The order of the low levels of BeHe₂⁶⁺ (line, R = 1 bohr)

Two electrons move in the continuum around fixed nuclei: He(1), Be and He(2) lie on a line in that order, with spacing R, where R = 1. In atomic units Ĥ = h₁ + h₂ + 1/r₁₂, with h = −∇²/2 − 2/r_He(1) − 4/r_Be − 2/r_He(2). Energies omit the nuclear repulsion, 2·8/1 + 4/2 = 18. The point group is D∞h, of whose rotations about the z axis only multiples of 45° are used to sort the states. Levels are numbered 1¹Σg⁺, 2¹Σg⁺, … in each sector. How much of their order can be proved?

Bounds are rounded outwards (lower ones down, upper ones up). Gaps come from the printed numbers.

The states of h below −1.57 are counted by the eigenvalues above 1 of its Birman–Schwinger kernel. Expanding that in 1950 Sturmians, with a bound on the rest, shows that eigenvalue number 31 is at most 0.975, so there are only 30: 6×σg + 4×σu + 4×πu + 2×πg + 2×δg + δu + φu. Gaussian orbitals |i⟩ approximate those, and 2×σu + 2×πu + 3×σg + πg + δg more allow for correlation. Bounds on their residuals prove h ≥ Σ eᵢ|i⟩⟨i| − 1.57(1 − P), where P projects on all 43. These are the main ones used below, with their radius about the centre of charge, their mean inverse distance from each kind of centre (which shows where they sit) and their e:

orbital | √⟨r²⟩ | ⟨1/r_He(1)⟩ | ⟨1/r_Be⟩ | e
1σg | 0.437 | 1.02 | 3.98 | −12.024
1σu | 1.03 | 1.46 | 1.19 | −6.891
2σg | 1.17 | 1.43 | 1.33 | −6.036
1πu | 1.05 | 0.82 | 1.24 | −5.103
3σg | 1.4 | 0.82 | 0.93 | −3.875
1πg | 1.6 | 0.76 | 0.76 | −3.375
2σu | 1.9 | 0.73 | 0.79 | −3.169
1δg | 1.7 | 0.58 | 0.70 | −2.914
4σg | 2.3 | 0.59 | 0.70 | −2.771
2πu | 2.2 | 0.53 | 0.68 | −2.697
3σu | 2.0 | 0.76 | 0.65 | −2.398

Without repulsion a configuration has its bare energy, the sum of its e. A state with an electron outside P is only known to lie above −12.024 − 1.57 = −13.594, a ceiling on every bound from these orbitals. Bazley's projection restores part of the repulsion: by Cauchy–Schwarz, 1/r₁₂ is at least the operator that is (Q r₁₂ Q)⁻¹ on a set Q of configurations and 0 elsewhere, so that replacement lowers every level. Here Q holds all 1849 products, and the true Ĥ in the same space gives upper bounds (19 s). Each gap is relative to the level's distance below the one-electron ion at −12.023.

level | leading configuration (uncertified) | its bare energy | lower | upper | gap
1¹Σg⁺ | (1σg)² 98% | −12.024 − 12.024 = −24.048 | −21.908 | −21.713 | 2.0%
1³Σu⁺ | 1σg 1σu over 99% | −12.024 − 6.891 = −18.915 | −17.907 | −17.892 | 0.26%
1¹Σu⁺ | 1σg 1σu 98% | −12.024 − 6.891 = −18.915 | −17.752 | −17.715 | 0.65%
1³Σg⁺ | 1σg 2σg over 99% | −12.024 − 6.036 = −18.060 | −17.134 | −17.119 | 0.29%
2¹Σg⁺ | 1σg 2σg 96% | −12.024 − 6.036 = −18.060 | −16.939 | −16.858 | 1.7%
1³Πu | 1σg 1πu 98% | −12.024 − 5.103 = −17.127 | −16.108 | −16.090 | 0.44%
1¹Πu | 1σg 1πu 96% | −12.024 − 5.103 = −17.127 | −15.982 | −15.937 | 1.1%
2³Σg⁺ | 1σg 3σg 98% | −12.024 − 3.875 = −15.899 | −15.118 | −15.104 | 0.45%
3¹Σg⁺ | 1σg 3σg 95% | −12.024 − 3.875 = −15.899 | −15.083 | −15.055 | 0.92%
1³Πg | 1σg 1πg 98% | −12.024 − 3.375 = −15.399 | −14.691 | −14.675 | 0.60%
1¹Πg | 1σg 1πg 97% | −12.024 − 3.375 = −15.399 | −14.685 | −14.666 | 0.72%
2³Σu⁺ | 1σg 2σu 95% | −12.024 − 3.169 = −15.193 | −14.552 | −14.535 | 0.68%
2¹Σu⁺ | 1σg 2σu 91% | −12.024 − 3.169 = −15.193 | −14.501 | −14.467 | 1.4%
1³Δg | 1σg 1δg 97% | −12.024 − 2.914 = −14.938 | −14.299 | −14.284 | 0.66%
1¹Δg | 1σg 1δg 97% | −12.024 − 2.914 = −14.938 | −14.296 | −14.279 | 0.75%
3³Σg⁺ | 1σg 4σg 96% | −12.024 − 2.771 = −14.795 | −14.265 | −14.247 | 0.81%
4¹Σg⁺ | 1σg 4σg 91% | −12.024 − 2.771 = −14.795 | −14.214 | −14.167 | 2.2%
2³Πu | 1σg 2πu 94% | −12.024 − 2.697 = −14.721 | −14.144 | −14.125 | 0.90%
2¹Πu | 1σg 2πu 90% | −12.024 − 2.697 = −14.721 | −14.099 | −14.064 | 1.7%
3³Σu⁺ | 1σg 3σu 97% | −12.024 − 2.398 = −14.422 | −13.835 | −13.784 | 2.9%
3¹Σu⁺ | 1σg 3σu 94% | −12.024 − 2.398 = −14.422 | −13.825 | −13.764 | 3.5%

The same calculation puts every other level at −13.665 or above, so exactly 7·1 + 4·2 + 6·3 + 4·6 = 57 states lie lower, counting each level's spin and spatial degeneracy. The proved order is 1¹Σg⁺ < 1³Σu⁺ < 1¹Σu⁺ < 1³Σg⁺ < 2¹Σg⁺ < 1³Πu < 1¹Πu < 2³Σg⁺ < 3¹Σg⁺ < {1³Πg, 1¹Πg} < 2³Σu⁺ < 2¹Σu⁺ < {1³Δg, 1¹Δg} < 3³Σg⁺ < 4¹Σg⁺ < 2³Πu < 2¹Πu < {3³Σu⁺, 3¹Σu⁺}, with overlapping enclosures in braces.

Separate Temple–Lehmann bounds with correlated Gaussians narrow 1¹Σg⁺ to [−21.7236812, −21.7236531], 1³Σu⁺ to [−17.8936894, −17.8936629] and 1¹Σu⁺ to [−17.7189496, −17.7189194].

Where one configuration makes up at least half of both a triplet and a singlet of the same symmetry, the best of these enclosures test Hund's rule. The means are those of the pure configuration in each spin:

configuration | levels | ⟨r₁₂⟩ | ⟨1/r₁₂⟩ | singlet − triplet | lower level
1σg 1σu | 1³Σu⁺, 1¹Σu⁺ | 1.10, 0.987 | 1.05, 1.27 | [0.1747133, 0.1747700] | triplet
1σg 2σg | 1³Σg⁺, 2¹Σg⁺ | 1.18, 1.15 | 0.957, 1.23 | [0.180, 0.276] | triplet
1σg 1πu | 1³Πu, 1¹Πu | 1.10, 1.01 | 1.08, 1.29 | [0.108, 0.171] | triplet
1σg 3σg | 2³Σg⁺, 3¹Σg⁺ | 1.40, 1.39 | 0.825, 0.901 | [0.021, 0.063] | triplet
1σg 1πg | 1³Πg, 1¹Πg | 1.53, 1.53 | 0.753, 0.770 | [−0.010, 0.025] | undecided
1σg 2σu | 2³Σu⁺, 2¹Σu⁺ | 1.83, 1.80 | 0.704, 0.813 | [0.034, 0.085] | triplet
1σg 1δg | 1³Δg, 1¹Δg | 1.69, 1.69 | 0.686, 0.697 | [−0.012, 0.020] | undecided
1σg 4σg | 3³Σg⁺, 4¹Σg⁺ | 2.21, 2.20 | 0.559, 0.643 | [0.033, 0.098] | triplet
1σg 2πu | 2³Πu, 2¹Πu | 2.08, 2.06 | 0.619, 0.695 | [0.026, 0.080] | triplet
1σg 3σu | 3³Σu⁺, 3¹Σu⁺ | 1.88, 1.88 | 0.635, 0.656 | [−0.041, 0.071] | undecided